A sum of squares for the transverse-field Ising model on an open ladder of four rungs

Each site has a spin ½ with Pauli matrices X, Y, Z, and a string is a product of these. Enclose the lowest eigenvalue E₀ of
  (a) H = −Z₁Z₂ − 2Z₁Z₃ − 2Z₂Z₄ − Z₃Z₄ − Z₃Z₅ − Z₄Z₆ − Z₅Z₆ − 2Z₅Z₇ − 2Z₆Z₈ − Z₇Z₈ − 5X₁ − 5X₂ − 5X₃ − 5X₄ − 5X₅ − 5X₆ − 5X₇ − 5X₈
  (b) H = 2Z₁Z₂ + 3Z₁Z₃ + 3Z₂Z₄ + 3Z₃Z₄ + 3Z₃Z₅ + 3Z₄Z₆ + 3Z₅Z₆ + 3Z₅Z₇ + 3Z₆Z₈ + 2Z₇Z₈ − X₁ − X₂ − X₃ − X₄ − X₅ − X₆ − X₇ − X₈

Bounds are rounded outwards (lower ones down, upper ones up). Unless stated otherwise, percentages come from the rounded numbers as printed.

(a) Giving each term its own lowest eigenvalue, E₀ ≥ −54. The aim is to write the energy as a constant plus squares A†A, whose means cannot be negative. H is unchanged by the site permutations (1 2)(3 4)(5 6)(7 8) and (1 7)(2 8)(3 5)(4 6). Average the ground state over the group that these generate, and write ≃ between operators that then have equal means. Then H ≃ −2Z₁Z₂ − 8Z₁Z₃ − 2Z₃Z₄ − 2Z₃Z₅ − 20X₁ − 20X₃. In A†A, two strings with real coefficients leave a cross term only if they commute, and a relative factor i reverses that. Take
  A₁ = 10 − 2Z₁Z₃ − Z₃Z₄ − Z₃Z₅ − 10X₃
    A₁² = 206 − 40Z₁Z₃ − 20Z₃Z₄ − 20Z₃Z₅ − 200X₃ + 4Z₁Z₄ + 4Z₁Z₅ + 2Z₄Z₅ ≃ 206 − 40Z₁Z₃ − 20Z₃Z₄ − 20Z₃Z₅ − 200X₃ + 4Z₁Z₄ + 4Z₁Z₅ + 2Z₃Z₆
  A₂ = 2Z₅ − 10Z₇ + Z₈ + 10iY₇
    A₂†A₂ = 205 − 40Z₅Z₇ + 4Z₅Z₈ − 20Z₇Z₈ − 200X₇ ≃ 205 − 40Z₁Z₃ + 4Z₁Z₄ − 20Z₁Z₂ − 200X₁
Let W = A₁² + A₂†A₂, and compare it with the energy term by term:
operator | coefficient in W | in 10H
Z₁Z₂ | −20 | −20
Z₁Z₃ | −40 − 40 = −80 | −80
Z₃Z₄ | −20 | −20
Z₃Z₅ | −20 | −20
X₁ | −200 | −200
X₃ | −200 | −200
Z₁Z₄ | 4 + 4 = 8 | 0
Z₁Z₅ | 4 | 0
Z₃Z₆ | 2 | 0
1 | 206 + 205 = 411 | 0
So 10H ≃ W − 411 − 8Z₁Z₄ − 4Z₁Z₅ − 2Z₃Z₆. As ⟨W⟩ ≥ 0 and no string's mean exceeds 1 in size, E₀ ≥ (−411 − 8 − 4 − 2)/10 = −85/2 = −42.5.

For an upper bound, take these blocks side by side (unnormalized, with Z = 1 on ↑):
  5|↑↑⟩ + 4|↑↓⟩ + 4|↓↑⟩ + 5|↓↓⟩ on sites 1 and 3, with ⟨X₁⟩ = ⟨X₃⟩ = 40/41, ⟨Z₁⟩ = ⟨Z₃⟩ = 0, ⟨Z₁Z₃⟩ = 9/41
  5|↑↑⟩ + 4|↑↓⟩ + 4|↓↑⟩ + 5|↓↓⟩ on sites 2 and 4, with ⟨X₂⟩ = ⟨X₄⟩ = 40/41, ⟨Z₂⟩ = ⟨Z₄⟩ = 0, ⟨Z₂Z₄⟩ = 9/41
  5|↑↑⟩ + 4|↑↓⟩ + 4|↓↑⟩ + 5|↓↓⟩ on sites 5 and 7, with ⟨X₅⟩ = ⟨X₇⟩ = 40/41, ⟨Z₅⟩ = ⟨Z₇⟩ = 0, ⟨Z₅Z₇⟩ = 9/41
  5|↑↑⟩ + 4|↑↓⟩ + 4|↓↑⟩ + 5|↓↓⟩ on sites 6 and 8, with ⟨X₆⟩ = ⟨X₈⟩ = 40/41, ⟨Z₆⟩ = ⟨Z₈⟩ = 0, ⟨Z₆Z₈⟩ = 9/41
A term's mean is the product of its parts' means in the blocks. This gives ⟨H⟩ = −2·(9/41) − 2·(9/41) − 2·(9/41) − 2·(9/41) − 5·(40/41) − 5·(40/41) − 5·(40/41) − 5·(40/41) − 5·(40/41) − 5·(40/41) − 5·(40/41) − 5·(40/41) = −1672/41 ≤ −40.7804.

Hence −42.5 ≤ E₀ ≤ −40.7804, a gap of 4.2% of the trial energy's depth below the spectrum's mean (at 0). Numerically (uncertified) E₀ ≈ −41.1279, so the lower bound has 80% of the slack. Of the unrounded lower bound's slack in the ground state, in shares rounded to add up, the squares in turn hold 2%, 1%, and the leftover terms 97%.

(b) Term by term, E₀ ≥ −36. Average as before. Then H ≃ 4Z₁Z₂ + 12Z₁Z₃ + 6Z₃Z₄ + 6Z₃Z₅ − 4X₁ − 4X₃. Take
  A₁ = 3 + 6Z₅Z₆ − 2iZ₅Y₆ + iY₆Z₈ + 3Z₄Z₅
    A₁†A₁ = 59 + 36Z₅Z₆ + 18Z₄Z₅ − 24X₆ + 12Z₅X₆Z₈ + 36Z₄Z₆ − 4Z₅Z₈ ≃ 59 + 36Z₃Z₄ + 18Z₃Z₆ − 24X₃ + 12Z₁X₃Z₄ + 36Z₃Z₅ − 4Z₁Z₄
  A₂ = 12 + 9Z₅Z₇ + 3Z₇Z₈ − 3X₇ − 2iY₅Z₆
    A₂†A₂ = 247 + 216Z₅Z₇ + 72Z₇Z₈ − 72X₇ + 54Z₅Z₈ − 36X₅Z₆Z₇ ≃ 247 + 216Z₁Z₃ + 72Z₁Z₂ − 72X₁ + 54Z₁Z₄ − 36Z₁X₃Z₄
Let W = 3A₁†A₁ + A₂†A₂:
operator | in W | in 18H
Z₁Z₂ | 72 | 72
Z₁Z₃ | 216 | 216
Z₃Z₄ | 3·36 = 108 | 108
Z₃Z₅ | 3·36 = 108 | 108
X₁ | −72 | −72
X₃ | 3·(−24) = −72 | −72
Z₃Z₆ | 3·18 = 54 | 0
Z₁X₃Z₄ | 3·12 − 36 = 0 | 0
Z₁Z₄ | 3·(−4) + 54 = 42 | 0
1 | 3·59 + 247 = 424 | 0
So 18H ≃ W − 424 − 54Z₃Z₆ − 42Z₁Z₄. Thus E₀ ≥ (−424 − 54 − 42)/18 = −260/9 ≥ −28.8889.

For an upper bound, take these blocks side by side:
  |↑↑⟩ + 7|↑↓⟩ + |↓↓⟩ on sites 1 and 2, with ⟨X₁⟩ = ⟨X₂⟩ = 14/51, ⟨Z₁⟩ = 49/51, ⟨Z₂⟩ = −49/51, ⟨Z₁Z₂⟩ = −47/51
  |↓↑↑⟩ on sites 3, 4 and 5, with ⟨X₃⟩ = ⟨X₄⟩ = ⟨X₅⟩ = 0, ⟨Z₃⟩ = ⟨Z₃Z₄⟩ = ⟨Z₃Z₅⟩ = −1, ⟨Z₄⟩ = ⟨Z₅⟩ = 1
  |↓↑↑⟩ + 7|↓↓↑⟩ + |↓↓↓⟩ on sites 6, 7 and 8, with ⟨X₆⟩ = 0, ⟨Z₆⟩ = −1, ⟨X₇⟩ = ⟨X₈⟩ = 14/51, ⟨Z₇⟩ = ⟨Z₆Z₈⟩ = −49/51, ⟨Z₇Z₈⟩ = −47/51
This gives ⟨H⟩ = 2·(−47/51) + 3·(49/51)·(−1) + 3·(−49/51) + 3·(−1) + 3·(−1) + 3·(−1) + 3·(−1) + 3·(−49/51) + 3·(−49/51) + 2·(−47/51) − 14/51 − 14/51 − 14/51 − 14/51 = −1444/51 ≤ −28.3137.

Hence −28.8889 ≤ E₀ ≤ −28.3137, a gap of 2.0% of the trial energy's depth below the spectrum's mean (at 0). Numerically E₀ ≈ −28.6235, so the upper bound has 54% of the slack. The squares hold 24%, 38%, and the leftover terms 38%.